A two-dimensional acceptor with heavy–light hole mixing

In effective atomic units H = ½p² + 0.1[(p_x² − p_y²)σ_x + 2p_xp_yσ_y] − 2σ_z − 1/r, with Pauli matrices σ for the two hole subbands. Enclose E, the second level with F_z = L_z + σ_z = 1, in the 2D continuum.

Bounds are rounded outwards (lower ones down, upper ones up), and each ε up to which W ≥ 0 is proved is rounded down. Gaps and percentages come from the printed numbers.

The bands' inverse masses are 0.8 and 1.2. At p = 0 the states σ_z = 1, −1 have energies −2 and 2, so the lowest edge is E₀ = −2. The kinetic energy is ½p·Gp for a 4×4 matrix G, whose symmetric choice has eigenvalues 0.6, 1 (×2) and 1.4. The momenta commute, so 0.2iε_abσ_z can be added to G_ab for free, which makes them 0.8 (×3) and 1.6.

The kinetic energy is at least 0.4p², and the sector's second Coulomb level has n = 3/2, so E ≥ −1/(2·0.8·1.5²) − 2 ≥ −2.2778.

To prove E ≥ ε, show that H − ε has at most one negative eigenvalue. For a share t of the kinetic energy, write H − ε = [t(p² + λ²)/2 − 1/r] + W. The bracket is diagonal in the Sturmians, which are Coulomb functions with the common exponent λ and ⟨1/r⟩ = 1. Its entries are tλn − 1, with n = radial nodes + |m| + ½, so only the first few are negative. W is a sum of squares ‖Xψ‖². Projecting each Xψ on a few Sturmians can only lower it, and leaves a finite matrix (Bazley–Fox).

Take t = 0.79, λ = 0.79 and ε = −2.2466, so that W = ½p·(G − 0.79)p + diag(0.0000805, 4.0000805). Drop the last term, which is positive. Let c₁ to c₁₀ be ψ's coefficients on (n, m, spin) = (1/2, 0, ↑), (3/2, 0, ↑), (5/2, 0, ↑), (5/2, 2, ↓), (7/2, 0, ↑), (7/2, 2, ↓), (9/2, 0, ↑), (9/2, 2, ↓), (11/2, 0, ↑), (11/2, 2, ↓). The bracket is nonnegative on all others, and on these it gives
  −0.68795c₁² − 0.06385c₂² + 0.56025c₃² + 0.56025c₄² + 1.18435c₅² + 1.18435c₆² + 1.80845c₇² + 1.80845c₈² + 2.43255c₉² + 2.43255c₁₀².
Projected on n ≤ 9/2, the term in p·(G − t)p adds
  0.03871(c₁ + (6/7)c₂ − (5/14)c₃ − 2.083c₄ − (1/2)c₅ − (5√30/21)c₆ − (9/14)c₇ − (15√10/49)c₈ − (5/14)c₉ − 0.4929c₁₀)²
  + 0.07110(c₂ + (3/4)c₃ + (5√6/42)c₄ − (7/12)c₅ − (5√30/18)c₆ − (3/4)c₇ − (5√10/14)c₈ − (5/12)c₉ − 0.5751c₁₀)²
  + 0.09332(c₃ + (10√6/63)c₄ + (5/9)c₅ + 0.2898c₆ − c₇ − (10√10/21)c₈ − (5/9)c₉ − 0.7667c₁₀)²
  + 0.01910(c₄ + 0.4224c₆ − 0.06435c₈ − 0.03277c₁₀)²
  + 0.09217(c₅ + (2√30/21)c₆ − c₉ − (2√210/21)c₁₀)²
  + 0.02185(c₆ + 0.4589c₈ − 0.07756c₁₀)²
  + 0.02145(c₈ + (√21/7)c₁₀)²
  + 0.01147(c₁₀)².
The sum has the diagonal −0.649, 0.0357, 0.699, 0.767, 1.34, 1.47, 1.96, 2.17, 2.57, 2.72. Eliminating c₁₀ down to c₁ gives the pivots 2.72, 2.56, 2.16, 1.93, 1.46, 1.31, 0.760, 0.664, 0.0080, −0.719. With only one negative pivot, E ≥ −2.2466.

Now every square is projected on n ≤ N + 1. The upper bound is Rayleigh–Ritz's on n ≤ N, with its own λ, and both are checked in interval arithmetic.
N | functions | λ | t | lower | upper | gap/binding | seconds, given λ
3/2 | 2 | 0.8 | 0.79 | −2.254 | −2.2220 | 0.14 | 0.07
5/2 | 4 | 0.75 | 0.79 | −2.245 | −2.2222 | 0.10 | 0.08
9/2 | 8 | 0.75 | 0.79 | −2.2342 | −2.2243 | 0.044 | 0.07
13/2 | 12 | 0.75 | 0.79 | −2.2303 | −2.22544 | 0.022 | 0.07
19/2 | 18 | 0.75 | 0.79 | −2.2282 | −2.22583 | 0.010 | 0.08
27/2 | 26 | 0.75 | 0.79 | −2.2272 | −2.22594 | 0.0056 | 0.09
39/2 | 38 | 0.75 | 0.79 | −2.22656 | −2.225969 | 0.0026 | 0.09
55/2 | 54 | 0.75 | 0.79 | −2.22628 | −2.225977 | 0.0013 | 0.1
79/2 | 78 | 0.75 | 0.79 | −2.22614 | −2.225980 | 7.1e-4 | 0.1
111/2 | 110 | 0.75 | 0.79 | −2.226059 | −2.225980 | 3.5e-4 | 0.2
159/2 | 158 | 0.75 | 0.79 | −2.226020 | −2.225981 | 1.7e-4 | 0.3
The binding energy obeys 0.225981 ≤ E₀ − E ≤ 0.226020, and relative gaps use its lower end. The earlier lower bounds fall short of the best upper one by 23% (heaviest mass) and 9.1% (the worked projection).

At N = 159/2 and λ = 0.75, a small t leaves more Sturmians with tλn < 1, and a large t makes W ≥ 0 fail sooner:
t | 1/(tλ) | W ≥ 0 is proved up to ε = | lower
0.08 | 16.7 | −2.0225 | −2.2293
0.2 | 6.67 | −2.0563 | −2.22678
0.4 | 3.33 | −2.1125 | −2.22625
0.79 | 1.69 | −2.2222 | −2.226020

The best Ritz function's moments (uncertified) are ⟨1/r⟩ ≈ 0.456, ⟨r⟩ ≈ 3.44, ⟨p²⟩ ≈ 0.472 and ⟨σ_z⟩ ≈ 0.999. The weights of abs(m) = 0 and 2 are 0.99951 and 4.9e-4.

Other levels, bounded the same way:
sector | level | lower | upper | level − E ≥ | ≤
F_z = 0 | 1 | −2.22349 | −2.22347 | 0.00249 | 0.00255
F_z = 2 | 1 | −2.22334 | −2.22331 | 0.00264 | 0.00271
F_z = −1 | 1 | −2.08022 | −2.08021 | 0.14576 | 0.14581
F_z = 1 | 1 | −4.04422 | −4.04406 | −1.81824 | −1.81804

Varying the coefficient of −σ_z:
coefficient of −σ_z | E₀ | binding at least | at most
0 | 0 | 0.23393 | 0.23399
1 | −1 | 0.22744 | 0.22751
2 | −2 | 0.22598 | 0.22602
4 | −4 | 0.22478 | 0.22485
8 | −8 | 0.22388 | 0.22395